One biased qubit and two modes with anisotropic and quadrature coupling

With Pauli matrices X, Y, Z and untruncated oscillators a and b, in units of a's quantum,
H = 0.25X + a†a + 1.5b†b + [(0.8X − 0.4iY)a† + h.c.] + [0.5iYb† + h.c.].
Bound the ground energy E from below, by sums of squares and by constraints on the ground state's moments.

Bounds are rounded outwards (lower ones down, upper ones up). Gaps and percentages come from the printed numbers, unless stated otherwise.

H is real. A Ritz state with up to 10 quanta gives E ≤ −1.05762572, which is S ≈ 0.808 below the uncoupled level at −0.250. Dropping the squares A†A with A = 0.8X − 0.4iY + a and 1.5A†A with A = (1/3)iY + b leaves −29/30 + 0.25X − 0.64Z, so E ≥ −1.6538, a gap of 0.74 S.

Any other squares A†A may be dropped too, if what remains acts on the qubit alone. Letting A combine a, a†, b, b† and qubit operators of the same symmetry gives −1.2399, closing 69% of that gap. Further terms in A, the best pair first, with the runners-up in brackets:
Za and Za†: −1.0878, 95% closed (in their place, the pair with Zb would reach about −1.1771 and that with Xa −1.2236).
iYa and iYa†: −1.0703, 98% closed (in their place, the pair with Zb would reach about −1.0797 and that with Xa −1.0838).
Zb and Zb†: −1.0650, 99% closed (in their place, the pair with Xa would reach about −1.0650 and that with iYb −1.0673).
Xb and Xb†: −1.0631, 99% closed (in their place, the pair with Xa would reach about −1.0637 and that with iYb −1.0645).

Pruned and rounded, such a certificate is H = R + Σ Qᵢⱼvᵢ†vⱼ, with Q positive semidefinite and given by its lower triangle:
v = (1, X, iY, a, a†, b, b†, Za, Za†),
Q = [0.098; 0.125, 0.164; 0.056, 0.043, 0.713; −0.047, −0.058, −0.089, 0.033; 0.047, 0.058, 0.089, −0.032, 0.033; 0.017, 0.016, 0.368, 0.023, −0.023, 1.471; −0.017, −0.016, −0.132, 0.023, −0.023, 0, 0.029; −0.075, −0.129, 0.654, −0.043, 0.043, 0.028, −0.129, 0.856; 0.075, 0.093, 0.146, −0.043, 0.043, 0.129, −0.028, 0.032, 0.078].
Expanding reproduces H's terms with oscillators, for example:
Xa: −0.058 + 0.058 + 0.654 + 0.146 = 0.8
iYa: 0.129 + 0.093 + 0.089 + 0.089 = 0.4
iYb: −0.368 − 0.132 = −0.5
a†a: 0.033 + 0.033 + 0.856 + 0.078 = 1
b†b: 1.471 + 0.029 = 1.5
a: −0.047 + 0.047 = 0
b: 0.017 − 0.017 = 0
Za: −0.075 + 0.075 = 0
Xb: 0.016 − 0.016 = 0
a²: −0.032 + 0.032 = 0
What remains is R = −1.115, so E ≥ −1.115. This short version closes 90% of the first gap.

Allowing every A that is linear in the oscillators is the same as minimizing ⟨H⟩ over moments of degree 2 with all ⟨A†A⟩ ≥ 0, and gives −1.0629. An eigenstate also has ⟨[H, O]⟩ = 0, which that optimum violates. Of the most violated cases, these four gain most, with shares from unrounded bounds:
[H, Xa] = −0.8 − 0.4Z − Xa + 0.8(Za² − Za†a) − Zab + Zb†a has the mean 0.051. Imposed alone, it closes 15% of what is left.
[H, Za] = 0.4X − 0.8iY − 0.5iYa − Za − 0.8(Xa² − Xa†a) − 1.6i(Ya² + Ya†a) + Xab − Xb†a has the mean −0.042. Imposed alone, it closes 6.3% of what is left.
[H, iYa] = −0.4 − 0.8Z − iYa − 0.5Za − 1.6(Za² + Za†a) has the mean −0.064. Imposed alone, it closes 5.7% of what is left.
[H, iYb] = 0.5 − 1.5iYb − 0.5Zb − 1.6(Zab + Za†b) has the mean −0.019. Imposed alone, it closes 1.7% of what is left.
A ground state has ⟨O†[H, O]⟩ ≥ 0 as well, since O cannot lower its energy. The cases that limit the fourth moments are
O = a²: ⟨1.6Xa†²a − 0.8iYa†²a + 2a†²a²⟩ ≤ 0.
O = ab: ⟨0.5iYa†b†a + 0.8Xa†b†b − 0.4iYa†b†b + 2.5a†b†ab⟩ ≤ 0.
O = b²: ⟨iYb†²b + 3b†²b²⟩ ≤ 0.

In the table O runs over the products whose commutator fits the degree, and ⟨Oᵢ†[H, Oⱼ]⟩ is a positive matrix.
constraints | moments | lower bound | gap/S | time
degree 2: squares | 32 | −1.0629 | 0.0065 | 10 ms
and [H, O] | 32 | −1.0605 | 0.0036 | 10 ms
and O†[H, O] | 32 | −1.0605 | 0.0036 | 20 ms
degree 4: squares alone | 145 | −1.0629 | 0.0065 | 70 ms
and O†[H, O] for O = a², ab, b² | 145 | −1.05785 | 2.8e-4 | 50 ms
and [H, O] | 145 | −1.05774 | 1.4e-4 | 80 ms
and O†[H, O] | 145 | −1.05762595 | 2.8e-7 | 0.2 s
Squares of degree 4 alone gain nothing, as their quartic terms cannot cancel. The solver's residuals are bounded with the ground state's ‖aᵏψ‖ ≤ 1.2ᵏ and ‖bᵏψ‖ ≤ (1/3)ᵏ, which follow from taking those powers for O. Maximizing ⟨H⟩ under the last row's constraints gives E ≤ −1.05751 with no trial state.

With ⟨H⟩ held below the Ritz bound, the sixth row encloses these moments of the equal mixture of ground states:
moment | first row's optimum (uncertified) | proved
⟨X⟩ | −0.702 | [−0.734, −0.731]
⟨Xa⟩ | −0.679 | [−0.6672, −0.6666]
⟨iYa⟩ | −0.244 | [−0.2429, −0.2423]
⟨iYb⟩ | 0.153 | [0.1502, 0.1504]
⟨a²⟩ | 0.446 | [0.4361, 0.4368]
⟨a†a⟩ | 0.508 | [0.4973, 0.4982]
⟨b†b⟩ | 0.027 | [0.0260, 0.0262]